The Hartree–Fock weight in VO₂, from energy moments

VO₂ lies in the yz plane, with z pointing from V along the bisector of its two equal bonds. It has V–O = 1.59 Å and ∠OVO = 112°. Ĥ is the Coulomb Hamiltonian of 9 electrons (30 more are frozen) in 9 orbitals: 1a₂² 9a₁² 3b₁² 6b₂² 10a₁¹ of Hartree–Fock (ROHF) in def2-TZVP, and the lowest 4 of the 5 virtual combinations closest to the MINAO space. Its rounded integrals define a finite-basis problem, not the continuum one. Energies are in mEh, with totals counted from E(ROHF) = −1092.572 Eh. The spin-averaged Fock levels are 1a₂ −482 (72% on O), 9a₁ −469 (90% on O), 3b₁ −454 (88% on O), 6b₂ −425 (99% on O), 10a₁ −177 (92% on V), 11a₁ 45 (92% on V), 4b₁ 138 (88% on V), 2a₂ 160 (72% on V) and 7b₂ 238 (63% on V). Percentages are uncertified weights of orbitals on sets of like atoms and, below, of vectors in excitations i → a of the ROHF determinant (only the largest are listed).

ψ is the lowest of 2220 ²A₁ states (in C₂v), with energy E₀. Bound w = |⟨Φ|ψ⟩|², for the ROHF determinant Φ, from its Lanczos coefficients a_k (diagonal) and b_k, which encode its energy moments, and a sharp floor under the second level. Bounds are rounded outwards. Widths are taken from the printed bounds; other table entries, intermediate steps and diagnostics use unrounded values.

As exceptions, (V/D)², the share of the variance and the share of the slack come from the printed numbers.

The second ²A₁ level (68% 10a₁ → 11a₁), rounded down, is β = 27. A verified Cholesky factorization of Ĥ − β plus a rank-one term proves that only ψ lies below it (this step needs the whole matrix, and is not timed below). So w is Φ's whole weight below 27. These are the heaviest excitations in ψ, each with the norm V and mean energy D of its part of ĤΦ, and the first-order weight (V/D)² (all uncertified):
excitation | coupling V | energy D | (V/D)² | weight in ψ
1a₂ 3b₁ → 4b₁ 2a₂ | 109 | 1004 | 0.012 | 0.017
1a₂² → 2a₂² | 102 | 814 | 0.016 | 0.014
9a₁ 3b₁ → 2a₂ 7b₂ | 112 | 975 | 0.013 | 0.011
3b₁ → 4b₁ | 5 | 250 | 0.00040 | 0.010
1a₂ → 2a₂ | 12 | 252 | 0.0023 | 0.010

Their V² make up 51% of the variance, b₁² = 260.98². With a₁ = 0, Cantelli's inequality gives w ≥ 27²/(27² + 260.98²) ≈ 0.010. Next, a₂ = 1110.69, so the Ritz values are 555.345 ∓ √(555.345² + 260.98²) = −58.27 and 1168.96. As E₀ is below the first, averaging (Ĥ − 1168.96)² in Φ gives w ≤ (260.98² + 1168.96²)/1227.23² ≈ 0.953 (Gauss). For the other side, the pivots of the Lanczos matrix minus β start from d₁ = −27, with d₂ = 1110.69 − 27 + 260.98²/27 = 3606.3. Closing the chain with a* = β + b₂²/d₂ = 27 + 679.91²/3606.3 = 155.2 makes β an eigenvalue, with the levels −261, 27 and 1499.9 (Gauss–Radau) and the lowest eigenvector (1, −1.0001, 1.6338). No spectrum with these moments has less weight below β (Chebyshev–Markov–Stieltjes), so w ≥ 1/(1 + 1.0001² + 1.6338²) ≈ 0.214.

Repeating this for 10 steps (48 ms to find a_k and b_k), the lowest levels also enclose E₀ (Lehmann, Ritz). The last column uses the uncertified w = 0.8848:
k | a_k | b_k | d_k | a* | E₀ ≥ | E₀ ≤ | w ≥ | w ≤ | width/(1 − w)
1 | 0 | 261 | −27 | −2496 | −2522.7 | 0 | 0.010 | 1 | 8.6
2 | 1111 | 680 | 3606 | 155 | −261.1 | −58.2 | 0.214 | 0.953 | 6.4
3 | 2135 | 1032 | 1980 | 565 | −119.8 | −70.1 | 0.537 | 0.927 | 3.4
4 | 2532 | 1450 | 1966 | 1096 | −92.9 | −73.4 | 0.711 | 0.916 | 1.8
5 | 3070 | 1698 | 1974 | 1487 | −84.8 | −75.0 | 0.788 | 0.908 | 1.0
6 | 3730 | 2055 | 2242 | 1911 | −81.5 | −75.9 | 0.825 | 0.903 | 0.68
7 | 4467 | 2059 | 2556 | 1686 | −79.6 | −76.5 | 0.851 | 0.899 | 0.42
8 | 4925 | 2299 | 3239 | 1659 | −78.3 | −76.7 | 0.870 | 0.897 | 0.23
9 | 3732 | 2475 | 2073 | 2981 | −78.0 | −76.8 | 0.876 | 0.895 | 0.16
10 | 5571 | 2700 | 2590 | 2841 | −77.73 | −77.02 | 0.879 | 0.893 | 0.12

At k = 3, 89% of the slack is in the lower bound, whose spectrum puts 0.41 at 27. The true second level has 0.013, and the heaviest excited levels have 0.013 at 27 (68% 10a₁ → 11a₁), 0.0047 at 113 (62% 3b₁ → 4b₁) and 0.023 at 354 (40% 1a₂ → 2a₂), uncertified. Lowering β to −25 or −57 would leave w ≥ 0.202 or 0.011. Knowing E₀ = −77.46 would give Eckart's w ≥ 27/104.46 ≈ 0.258, and Gordon's w ≤ 1/(1 + (77.46/260.98)²) ≈ 0.920, and then [0.754, 0.904] at k = 2, [0.843, 0.897] at k = 3 and [0.865, 0.893] at k = 4.

Varying V–O, with new orbitals each time:
V–O | b₁ | a₂ | b₂ | β | w ≥ (Cantelli) | w at k = 2 | w later | heaviest excitation
1.59 Å | 261 | 1111 | 680 | 27 | 0.010 | [0.214, 0.953] | [0.8833, 0.8879] at k = 13 | 1.7% 1a₂ 3b₁ → 4b₁ 2a₂
1.70 Å | 263 | 1020 | 722 | 9 | 0.001 | [0.120, 0.945] | [0.8438, 0.8486] at k = 14 | 2.3% 1a₂ 3b₁ → 4b₁ 2a₂
1.90 Å | 257 | 912 | 781 | −20 | none | [0.029, 0.936] | [0.7668, 0.7705] at k = 17 | 3.2% 1a₂ → 2a₂

So w falls at each step from 1.59 Å to 1.90 Å.